The band edge of a layered potential

(a) A particle on the line has H = −d²/dx² + V (ħ²/2m = 1). V is periodic, and each period has layers of widths w = (1/2, 1/2, 1/2) and heights h = (0, 2, 3). Enclose the bottom E₀ of the spectrum.
(b) As in (a), with h = (0, 4, 3).

Bounds are rounded outwards (lower ones down, upper ones up), the free gap is rounded down, and the rank-one test's sum is rounded up. Percentages come from the rounded numbers as printed.

(a) The bottom belongs to a periodic function, and H ≥ V + W′ − W² for any W. The mean of V is μ = (1 + 3/2)/(3/2) = 5/3, an upper bound. With W′ = μ − V, W passes the interfaces at 0, 5/6, 2/3, 0 plus a constant, so centring it gives E₀ ≥ 5/3 − (5/12)² = 215/144 > 1.493055.

On one period −d²/dx² ≥ Δ(1 − |1⟩⟨1|), with Δ ≤ 4π²/(Σw)², the free gap, and |1⟩ the normalized constant. By Cauchy–Schwarz, H ≥ E if E < Δ and Σw/(h + Δ − E) ≤ Σw/Δ. Here 16π²/9 > 17 = Δ, and E = 47/30 passes the rank-one test: 15/463 + 15/523 + 15/553 ≤ 0.088203 ≤ 3/34. So E₀ ≥ 47/30 > 1.566666.

For an upper bound let g be periodic with mean zero and g″ = V − μ, so that ∫Vg = −∫g′². At depth t in each layer, the first-order correction is
  g = 1/72 + t/2 − 5t²/6: ∫g′² = 7/216, ∫g² = 1/384
  g = 1/18 − t/3 + t²/6: ∫g′² = 7/216, ∫g² = 13/17280
  g = −5/72 − t/6 + 2t²/3: ∫g′² = 7/216, ∫g² = 11/5760
In all ∫g′² = 7/72, ∫g² = 91/17280 and ∫(V − μ)g² = −1/648. So 1 + g gives E₀ ≤ 5/3 + (−7/72 − 1/648)/(3/2 + 91/17280) = 41645/26011 < 1.601054.

So 1.566666 ≤ E₀ ≤ 1.601054, a gap of 52% of the depth below V's mean (0.0657). Numerically (uncertified) E₀ ≈ 1.6009913. On the same scale the lower bounds 1.493055 and 1.566666 miss it by 164% and 52%, and the upper bounds 1.666667 and 1.601054 by 100% and 0.095%.

(b) The mean of V is μ = (2 + 3/2)/(3/2) = 7/3, an upper bound. With W′ = μ − V, W passes the interfaces at 0, 7/6, 1/3, 0 plus a constant, so centring it gives E₀ ≥ 7/3 − (7/12)² = 287/144 > 1.99305.

Here 16π²/9 > 17 = Δ, and E = 43/20 passes the rank-one test: 10/297 + 10/377 + 10/357 ≤ 0.088207 ≤ 3/34. So E₀ ≥ 43/20 = 2.15.

At depth t in each layer, the first-order correction is
  g = 5/72 + t/2 − 7t²/6: ∫g′² = 13/216, ∫g² = 29/5760
  g = 1/36 − 2t/3 + 5t²/6: ∫g′² = 13/216, ∫g² = 11/3456
  g = −7/72 + t/6 + t²/3: ∫g′² = 13/216, ∫g² = 1/640
In all ∫g′² = 13/72, ∫g² = 169/17280 and ∫(V − μ)g² = −7/1296. So 1 + g gives E₀ ≤ 7/3 + (−13/72 − 7/1296)/(3/2 + 169/17280) = 57661/26089 < 2.21017.

So 2.15000 ≤ E₀ ≤ 2.21017, a gap of 49% of the depth below V's mean (0.123). Numerically (uncertified) E₀ ≈ 2.209968. On the same scale the lower bounds 1.99305 and 2.15000 miss it by 176% and 49%, and the upper bounds 2.33334 and 2.21017 by 100% and 0.16%.